A Coulomb centre in an anisotropic trap

(a) A particle in three dimensions has H = p₁² + p₂² + (9/4)p₃² − 4/r + x²/16 + z²/16, with ħ = 1 and momenta p₁, p₂, p₃ along x, y, z. Enclose its lowest energy E₀.
(b) As in (a), with H = p₁² + p₂² + (9/4)p₃² − 4/r + 4x² + z²/16.

Bounds are rounded outwards (lower ones down, upper ones up). Gaps and percentages come from the rounded numbers as printed.

(a) Split the coefficient of pᵢ² as sᵢ² + tᵢ². Expanding Σ‖(sᵢ∂ᵢ + κxᵢ/r)ψ‖² ≥ 0 gives Σsᵢ²pᵢ² ≥ (κ/r)Σsᵢ(1 − xᵢ²/r²) − κ², and the last sum is at least that of the two smallest sᵢ, so κ can be set to cancel the Coulomb term. The rest of each kinetic term goes to the trap, as t²p² + w²x² ≥ tw.

All of the kinetic energy: s = (1, 1, 3/2) needs κ = 4/(1 + 1) = 2, so E₀ ≥ −4.

A share for each axis: s = (1, 1, 6/5) leaves t = (0, 0, 9/10), and needs κ = 4/(1 + 1) = 2, so E₀ ≥ −4 + 9/40 = −151/40 > −3.78.

A radial state sees the averages over the axes, (17/12)(−∇² + V) with V = r²/34 − 48/(17r); call the bracket's lowest level ε. The state ψ = e^(−ar) has ⟨rⁿ⁺¹⟩/⟨rⁿ⟩ = (n + 3)/(2a), and kinetic energy a². So ⟨−∇² + V⟩ = a² + 3/(34a²) − 48a/17, which has a minimum near a = 1.44, and a = 3/2 gives ε ≤ 9/4 + 2/51 − 72/17 = −397/204 < −1.94. Hence, from the unrounded value, E₀ ≤ (17/12)ε ≤ −397/144 < −2.75.

So −3.78 ≤ E₀ ≤ −2.75, a gap of 33% of the kinetic energy (3.11). Numerically (uncertified) E₀ ≈ −2.928. On the same scale the lower bounds −4.00 and −3.78 miss it by 34% and 27%, and the upper by 5.7%.

(b) All of the kinetic energy: s = (1, 1, 3/2) needs κ = 4/(1 + 1) = 2, so E₀ ≥ −4.

One share for all axes: s = (24/25, 24/25, 36/25) leaves t = (7/25, 7/25, 21/50), and needs κ = 4/(24/25 + 24/25) = 25/12, so E₀ ≥ −625/144 + 14/25 + 21/200 = −13231/3600 > −3.68.

A share for each axis: s = (12/13, 1, 6/5) leaves t = (5/13, 0, 9/10), and needs κ = 4/(12/13 + 1) = 52/25, so E₀ ≥ −2704/625 + 10/13 + 9/40 > −3.34.

A radial state sees the averages over the axes, (17/12)(−∇² + V) with V = 65r²/68 − 48/(17r); call the bracket's lowest level ε. Take ψ = (1 + 5r/4)φ with φ = e^(−5r/2), so that ψ′/φ = −25r/8 − 5/4. Averaging over the normalized φ², ⟨rⁿ⁺¹⟩/⟨rⁿ⟩ = (n + 3)/5, so ⟨1/r⟩ = 5/2, ⟨r⟩ = 3/5, ⟨r²⟩ = 12/25, ⟨r³⟩ = 12/25 and ⟨r⁴⟩ = 72/125. Then
  norm = ⟨25r²/16 + 5r/2 + 1⟩ = 3/4 + 3/2 + 1 = 13/4
  kinetic = ⟨625r²/64 + 125r/16 + 25/16⟩ = 75/16 + 75/16 + 25/16 = 175/16
  potential = ⟨1625r⁴/1088 + 325r³/136 + 65r²/68 − 75r/17 − 120/17 − 48/(17r)⟩ = 117/136 + 39/34 + 39/85 − 45/17 − 120/17 − 120/17 = −9723/680
and ε ≤ (175/16 − 9723/680)/(13/4) = −4571/4420 < −1.03. Hence, from the unrounded value, E₀ ≤ (17/12)ε ≤ −4571/3120 < −1.46.

So −3.34 ≤ E₀ ≤ −1.46, a gap of 45% of the kinetic energy (4.16). Numerically (uncertified) E₀ ≈ −2.085. On the same scale the lower bounds −4.00, −3.68 and −3.34 miss it by 46%, 38% and 30%, and the upper by 15%.